Density-matrix bounds for the prop-2-eniminium ion (H₂CCHCHNH₂⁺) as the C1–C2 bond stretches, (8e, 8o)

The model geometry is planar Cs, with these bond lengths in Å: C1–C2 1.34; C2–C3 1.42; C3–N 1.29; C1–H1 1.08; C1–H2 1.08; C2–H3 1.08; C3–H4 1.09; N–H5 1.02; N–H6 1.02. Angles: C3–C2–C1 122°, N–C3–C2 124°, H3–C2–C1 121°, H1–C1–C2 121°, H2–C1–C2 122°, H4–C3–C2 118°, H5–N–C3 121°, H6–N–C3 122°. Dihedrals: N–C3–C2–C1 180°, C3–C2–C1–H1 180°, H5–N–C3–C2 0°. From there C1–C2 is set to r = 1.1, 1.34, 1.6, 1.9, 2.3, 2.7 and 3.4 Å, the pieces moving rigidly. At each point H is the Coulomb Hamiltonian of 8 electrons in the 8 natural orbitals of a ¹A′ CASSCF/6-31G solution, with 11 inner orbitals (11 a′) kept full. This finite model is defined by its integrals in double precision, and its lower bounds say nothing about the continuum.

Orbitals at 1.34 Å (Cs labels; main atomic weights):
1 (a′): σ(C1–C2, C1–H2); C2 2p 29%, C1 2s 26%, C1 2p 23%
2 (a′): σ(C1–C2, C1–H2); C1 2p 52%, H2 1s 31%
3 (a″): π(C2–C3, C3–N); N 2p 46%, C3 2p 34%
4 (a″): π(C1–C2); C2 2p 39%, C1 2p 35%
5 (a″): π*(C1–C2, C3–N); C1 2p 51%, C2 2p 18%, C3 2p 17%
6 (a″): π*(C2–C3, C3–N); C3 2p 44%, C2 2p 28%
7 (a′): σ*(C1–C2, C1–H2); H2 1s 40%, C1 2s 32%
8 (a′): σ*(C1–C2, C1–H2); C1 2p 42%, C2 2s 18%, C2 2p 18%

E(r) is H's lowest singlet eigenvalue, in millihartree (mEh) from −171.228 hartree. The correlation energy will mean its depth below the restricted Hartree–Fock solution of H that is reached from Φ, the closed-shell determinant of these orbitals with most weight in that state. How do the lower bounds hold up along this path, and do MP2 or coupled cluster fall below them?

Energy bounds are rounded outwards (lower ones down, upper ones up), and MP2, CCSD and CCSD(T) energies towards E. The bounds' gaps, and the percentages that follow, come from the printed numbers.

⟨H⟩ is linear in the one- and two-electron density matrices (the moments), so its minimum under conditions that every state obeys is a lower bound, here certified in interval arithmetic. The minimizing moments are called the optimum. With annihilators a, occupations n = a†a and their total N, ⟨B†B⟩ ≥ 0 for any linear combination B of monomials aa (D), a†a† (Q) or a†a (G). For aaa (T1) or a†aa (T2), the three-electron terms cancel in ⟨B†B + BB†⟩ ≥ 0. The moments are spin-invariant, and obey the sum rules ⟨X(N − 8)⟩ = ⟨XS_z⟩ = 0 for X = 1 or a†a.

Full CI gives the trial state Ψ (¹A′), which is numerically exact, so the gaps below are the lower bounds' own slack.
r | natural occupations | weight of Φ | correlation energy | E ≤
1.1 Å | 1.99 1.98 1.96 1.94 0.06 0.03 0.02 0.01 | 0.94 | 83.5 | 22.796
1.34 Å | 1.98 1.98 1.95 1.92 0.09 0.04 0.02 0.02 | 0.92 | 98.7 | −100.381
1.6 Å | 1.98 1.96 1.95 1.86 0.14 0.05 0.04 0.02 | 0.88 | 119 | −65.510
1.9 Å | 1.98 1.95 1.92 1.74 0.27 0.08 0.05 0.02 | 0.81 | 145 | 14.113
2.3 Å | 1.98 1.95 1.80 1.45 0.55 0.20 0.05 0.02 | 0.63 | 173 | 97.254
2.7 Å | 1.98 1.94 1.56 1.19 0.81 0.44 0.05 0.02 | 0.42 | 191 | 139.024
3.4 Å | 1.98 1.94 1.21 1.04 0.96 0.79 0.05 0.02 | 0.24 | 222 | 158.981

Lower bounds, with each gap as a share of the correlation energy:
r | DQ | DQG | DQG+T1 | DQG+T1+T2
1.1 Å | −284 (367%) | 15.69 (8.5%) | 21.208 (1.9%) | 22.695 (0.12%)
1.34 Å | −737 (645%) | −110.18 (9.9%) | −102.67 (2.3%) | −100.586 (0.21%)
1.6 Å | −1104 (873%) | −78.70 (11%) | −68.99 (2.9%) | −65.982 (0.40%)
1.9 Å | −1376 (959%) | −3.23 (12%) | 8.82 (3.7%) | 13.000 (0.77%)
2.3 Å | −1583 (971%) | 77.42 (11%) | 90.37 (4.0%) | 95.391 (1.1%)
2.7 Å | −1735 (981%) | 120.92 (9.5%) | 133.33 (3.0%) | 137.519 (0.79%)
3.4 Å | −1954 (952%) | 145.84 (5.9%) | 156.37 (1.2%) | 158.549 (0.19%)
mean seconds | 0.2 | 0.3 | 0.8 | 6.4

Next is the DQG optimum, uncertified. An eigenvalue is the least value of a condition's mean square over B with coefficients of norm 1 (– if above −10⁻⁵).
r | DQG gap | largest difference from Ψ's occupations | T1 eigenvalue | T2 eigenvalue | gap closed by T1
1.1 Å | 7.106 | 0.0053 | −0.0049 | −0.012 | 78%
1.34 Å | 9.799 | 0.015 | −0.0072 | −0.016 | 77%
1.6 Å | 13.19 | 0.022 | −0.0094 | −0.016 | 74%
1.9 Å | 17.343 | 0.017 | −0.012 | −0.019 | 69%
2.3 Å | 19.834 | 0.042 | −0.020 | −0.032 | 65%
2.7 Å | 18.104 | 0.074 | −0.032 | −0.053 | 69%
3.4 Å | 13.141 | 0.074 | −0.043 | −0.072 | 80%

At 1.34 Å, Ψ has the leading weights |22220000⟩ 0.920, |22202000⟩ 0.023, |22111100⟩ 0.014 (digits are occupations of that point's natural orbitals, in order). The DQG optimum violates T1, for example on orbitals 3 [π(C2–C3, C3–N)], 4 [π(C1–C2)] and 6 [π*(C2–C3, C3–N)]. For B = a₆↑a₄↑a₃↑ (braces are anticommutators), {B†, B} = n₃↑n₄↑n₆↑ + (1−n₃↑)(1−n₄↑)(1−n₆↑) = 1 − n₃↑ − n₄↑ − n₆↑ + n₃↑n₄↑ + n₃↑n₆↑ + n₄↑n₆↑ has the rounded mean 0.000 in Ψ, but −0.002 in that optimum. Alone, this inequality gives E ≥ −110.04, closing 1.4% of the gap.

That optimum also violates T2, for example on orbitals 3 [π(C2–C3, C3–N)], 5 [π*(C1–C2, C3–N)] and 6 [π*(C2–C3, C3–N)]. Take B₁ = a†₃↓a₅↑a₃↑ and B₂ = a†₆↓a₆↑a₅↑.
rounded mean of | Ψ | DQG
{B₁†, B₁} = n₃↑(1−n₃↓)n₅↑ + (1−n₃↑)n₃↓(1−n₅↑) = n₃↓ − n₃↑n₃↓ + n₃↑n₅↑ − n₃↓n₅↑ | 0.0062 | 0.0014
{B₂†, B₂} = n₅↑n₆↑(1−n₆↓) + (1−n₅↑)(1−n₆↑)n₆↓ | 0.0018 | 0.0002
{B₁†, B₂} = −[n₅↑ + (1−n₅↑)]a†₃↑a†₆↓a₆↑a₃↓ = −a†₃↑a†₆↓a₆↑a₃↓ | −0.0013 | −0.0028
In the last column the cross term's size exceeds the Cauchy–Schwarz limit √(0.0014×0.0002) = 0.0005. For B = B₁ + B₂, ⟨B†B + BB†⟩ = 0.0014 + 0.0002 − 2×0.0028 = −0.0040, against 0.0054 in Ψ. Alone, this 2×2 block gives E ≥ −110.12, closing 0.6% of the gap.

At 2.3 Å, where the DQG gap is largest in mEh, Ψ has the leading weights |22220000⟩ 0.626, |22202000⟩ 0.203, |22111100⟩ 0.057. The DQG optimum violates T2, for example on orbitals 3 [σ(C1–C2)], 4 [π(C1–C2)], 5 [π*(C1–C2)] and 6 [σ*(C1–C2)]. Take B₁ = a†₄↓a₅↑a₃↑ and B₂ = a†₃↓a₆↑a₃↑.
rounded mean of | Ψ | DQG
{B₁†, B₁} = n₃↑(1−n₄↓)n₅↑ + (1−n₃↑)n₄↓(1−n₅↑) = n₄↓ − n₃↑n₄↓ + n₃↑n₅↑ − n₄↓n₅↑ | 0.257 | 0.243
{B₂†, B₂} = n₃↑(1−n₃↓)n₆↑ + (1−n₃↑)n₃↓(1−n₆↑) | 0.034 | 0.014
{B₁†, B₂} = −[n₃↑ + (1−n₃↑)]a†₃↓a†₅↑a₆↑a₄↓ = −a†₃↓a†₅↑a₆↑a₄↓ | 0.086 | 0.077
In the last column the cross term's size exceeds the Cauchy–Schwarz limit √(0.243×0.014) = 0.058. For B = B₁ − 3B₂, ⟨B†B + BB†⟩ = 0.243 + 9×0.014 − 6×0.077 = −0.093, against 0.047 in Ψ. Alone, this 2×2 block gives E ≥ 77.97, closing 2.8% of the gap.

That optimum also violates T1, for example on orbitals 2 [π(C3–N)], 4 [π(C1–C2)] and 7 [π*(C2–C3, C3–N)]. For B = a₇↑a₄↑a₂↑, {B†, B} = n₂↑n₄↑n₇↑ + (1−n₂↑)(1−n₄↑)(1−n₇↑) = 1 − n₂↑ − n₄↑ − n₇↑ + n₂↑n₄↑ + n₂↑n₇↑ + n₄↑n₇↑ has the rounded mean 0.000 in Ψ, but −0.008 in that optimum. Alone, this inequality gives E ≥ 77.71, closing 1.5% of the gap.

At 3.4 Å, Ψ has the leading weights |22220000⟩ 0.244, |22111100⟩ 0.220, |22202000⟩ 0.218. The DQG optimum violates T2, for example on orbitals 3 [σ(C1–C2)], 4 [π(C1–C2)], 5 [π*(C1–C2)] and 6 [σ*(C1–C2)]. Take B₁ = a†₅↓a₆↑a₄↑ and B₂ = a†₆↓a₆↑a₃↑.
rounded mean of | Ψ | DQG
{B₁†, B₁} = n₄↑(1−n₅↓)n₆↑ + (1−n₄↑)n₅↓(1−n₆↑) = n₅↓ − n₄↑n₅↓ + n₄↑n₆↑ − n₅↓n₆↑ | 0.374 | 0.436
{B₂†, B₂} = n₃↑n₆↑(1−n₆↓) + (1−n₃↑)(1−n₆↑)n₆↓ | 0.155 | 0.053
{B₁†, B₂} = −[n₆↑ + (1−n₆↑)]a†₄↑a†₆↓a₅↓a₃↑ = −a†₄↑a†₆↓a₅↓a₃↑ | −0.236 | −0.183
In the last column the cross term's size exceeds the Cauchy–Schwarz limit √(0.436×0.053) = 0.152. For B = B₁ + 2B₂, ⟨B†B + BB†⟩ = 0.436 + 4×0.053 − 4×0.183 = −0.084, against 0.050 in Ψ. Alone, this 2×2 block, the better of two tried, gives E ≥ 145.95, closing 0.8% of the gap.

MP2, CCSD (iterated from the CISD amplitudes) and CCSD(T) are floating-point values for the same H, on the restricted Hartree–Fock solution that Φ relaxes to. A value below a lower bound is marked with the first rung that shows it. A – means that the method was not run, the reference being too poor, or did not converge. Unmarked values lie above E.
r | HOMO–LUMO gap (hartree) | MP2 | CCSD | CCSD(T)
1.1 Å | 0.62 | 46.7 | 23.25 | 22.914
1.34 Å | 0.53 | −73.0 | −99.34 | −100.11
1.6 Å | 0.43 | −32.4 | −63.0 | −65.00
1.9 Å | 0.35 | 63.8 | 21.1 | 12.65 < DQG+T1+T2
2.3 Å | 0.32 | 209.9 | 117.8 | 35.9 < DQG
2.7 Å | 0.36 | 284.5 | – | –
3.4 Å | 0.32 | 343.9 | – | –
CCSD(T) is below this H's exact energy at 1.9 Å and 2.3 Å, at 2.3 Å by at least 95.391 − 35.9 = 59.491 mEh (34% of the correlation energy).

One point's lower bound and another's upper bound enclose E(3.4 Å) − E(1.34 Å), which the trial energies put at 259.362.
conditions | at least | at most | width over that
DQG | 145.84 − (−100.381) = 246.221 | 158.981 − (−110.18) = 269.161 | 8.8%
DQG+T1 | 156.37 − (−100.381) = 256.751 | 158.981 − (−102.67) = 261.651 | 1.9%
DQG+T1+T2 | 158.549 − (−100.381) = 258.93 | 158.981 − (−100.586) = 259.567 | 0.25%
DQG proves that 1.34 Å is the lowest of these points in this orbital space, whereas DQ cannot rule out 1.1 Å, 1.6 Å, 1.9 Å, 2.3 Å, 2.7 Å or 3.4 Å.